Ground-state bootstrap of a soft mode with two components

On the whole of ℝ², with ħ = 1, H = ½(p_x² + p_y²) + V and
  V = −0.5(x² + y²) + (x² + y²)² − 0.25x²y² − 0.5x² + xy.
Bound the ground energy E₀ on both sides.

Bounds, including derived ones, are rounded outwards (lower ones down, upper ones up). Widths, growth factors and percentages come from the printed numbers, and keep two significant digits.

Expanded, V = x⁴ + 1.75x²y² + y⁴ − x² + xy − 0.5y². The ground state is invariant under (x, y) → (−x, −y). The partial derivatives of V are
  V_x = 4x³ + 3.5xy² − 2x + y
  V_y = 3.5x²y + 4y³ + x − y
Stationarity, ⟨[H, O]⟩ = 0, gives
  O = xp_x: ⟨p_x²⟩ = 4⟨x⁴⟩ + 3.5⟨x²y²⟩ − 2⟨x²⟩ + ⟨xy⟩
  O = yp_y: ⟨p_y²⟩ = 3.5⟨x²y²⟩ + 4⟨y⁴⟩ + ⟨xy⟩ − ⟨y²⟩
  O = xp_y − yp_x: −0.5⟨x³y⟩ + 0.5⟨xy³⟩ + ⟨x²⟩ + ⟨xy⟩ − ⟨y²⟩ = 0
So E₀ = ⟨ε⟩, with ε = 3x⁴ + 5.25x²y² + 3y⁴ − 2x² + 2xy − y².

Every state has ⟨O†O⟩ ≥ 0, and the ground state also has ⟨O†[H, O]⟩ ≥ 0, as O cannot lower its energy. For O = ∂_x + W, with a polynomial W, these are ⟨P⟩ ≥ 0 and ⟨N⟩ ≥ 0, where
  P = xV_x + W² − W_x, N = ½V_xx − 2WV_x + 0.5|∇W|², and likewise in the other variables.

From below:
  O = ∂_x + 1.1x + 0.4y: P₁ = 4x⁴ + 3.5x²y² − 0.79x² + 1.88xy + 0.16y² − 1.1
  O = ∂_y + 0.4x + 1.5y: P₂ = 3.5x²y² + 4y⁴ + 0.16x² + 2.2xy + 1.25y² − 1.5
  ε − 0.5P₁ − 0.5P₂ = x⁴ + 1.75x²y² + y⁴ − 1.685x² − 0.04xy − 1.705y² + 1.3
This equals 0.5 + vᵀGv, where the positive pivots of G's Gaussian elimination show that it is a sum of squares:
  v = (y², xy, x², 1), G = [1, 0, 0.85, −0.8525; 0, 0.05, 0, −0.02; 0.85, 0, 1, −0.8425; −0.8525, −0.02, −0.8425, 0.8], pivots ≈ 1.0, 0.050, 0.28, 0.015
Hence E₀ ≥ 0.5.

From above:
  O = ∂_x + 2.5x + 0.1y: N₃ = −20x⁴ − 0.8x³y − 17.5x²y² − 0.7xy³ + 16x² − 4.6xy + 1.55y² + 2.13
  O = ∂_y + 0.1x + 2.6y: N₄ = −0.7x³y − 18.2x²y² − 0.8xy³ − 20.8y⁴ + 1.55x² − 5xy + 11.2y² + 2.885
  −ε − 0.18N₃ − 0.18N₄ = 0.6x⁴ + 0.27x³y + 1.176x²y² + 0.27xy³ + 0.744y⁴ − 1.159x² − 0.272xy − 1.295y² − 0.9027
This equals −1.53 + vᵀGv:
  v = (y², xy, x², 1), G = [0.744, 0.135, 0.56, −0.6475; 0.135, 0.056, 0.135, −0.136; 0.56, 0.135, 0.6, −0.5795; −0.6475, −0.136, −0.5795, 0.6273], pivots ≈ 0.74, 0.032, 0.14, 0.016
Hence E₀ ≤ 1.53.

Give weight 1 to x and y and weight 2 to each momentum. Both conditions, for all O up to a total weight, and stationarity, for products of two such O, form a semidefinite program in the moments. Its least and greatest ⟨H⟩ bound E₀, and its duals are checked exactly. The width between the bounds is relative to the zero-point energy, E₀ − min V ≈ 1.46.

constraints | free moments | lower | upper | width | seconds
⟨V⟩ with position moments only | 8 | −0.4516 | none | — | 0.01
weight 2, without ⟨O†[H, O]⟩ ≥ 0 | 7 | 0.54 | none | — | 0.01
weight 2 (8 operators) | 7 | 0.54 | 1.49 | 0.65 | 0.03
weight 3 (16 operators) | 15 | 0.9995 | 1.11 | 0.076 | 0.05
weight 4 (30 operators) | 24 | 1.007088 | 1.0089 | 0.0012 | 0.2
weight 5 (50 operators) | 39 | 1.00712836 | 1.0071318 | 2.4×10⁻⁶ | 0.7
weight 6 (80 operators) | 55 | 1.00712855 | 1.00712857 | 1.4×10⁻⁸ | 2

Trial states give E₀ ≤ 1.040 (Hartree product) and E₀ ≤ 1.00712856 (44 oscillator states a variable). The bootstrap's upper bound passes the first at weight 4.

With constraints left out at weight 4, each bound's distance from the opposite end of the best interval, [1.00712855, 1.00712856], grows by the factor in brackets:

restriction | lower | upper
no product of two momenta | 1.00667 (×11) | 1.0094 (×1.3)
no O above weight 2 mixes variables | 0.990 (×420) | 1.070 (×35)
⟨O†[H, O]⟩ ≥ 0 only to weight 3, stationarity kept | 0.9995 (×190) | 1.11 (×58)
no O of weight 4 acts on x | 1.0023 (×120) | 1.089 (×46)
no O of weight 4 acts on y | 1.0058 (×33) | 1.072 (×37)

The same constraints bound other means. The further columns are uncertified.

mean of | certified at weight 4 | a loose optimum at weight 2, without ⟨O†[H, O]⟩ ≥ 0 | Hartree product state
x² | [0.3392, 0.3407] | 0.51 | 0.33
y² | [0.29242, 0.29314] | 0.38 | 0.28
xy | [−0.04980, −0.04895] | −0.14 | 0 within 10⁻⁴
x⁴ | [0.30029, 0.30129] | 0.26 | 0.28
p_x² | [0.7957, 0.7974] | 0.55 | 0.79

The covariance of x and y is in [−0.04980, −0.04895], so they are anticorrelated. O = x − 0.57y − 0.09x³ + 0.07x²y − 0.1xy² has zero mean, ⟨O[H, O]⟩ ≤ 0.5362 and ⟨O²⟩ ≥ 0.4036, so E₁ − E₀ ≤ 1.329 (diagonalization gives 1.317). A Gaussian with variances 0.31 and 0.27 gives E₀ ≤ 1.0747, above the best upper bound by 4.6% of the zero-point energy.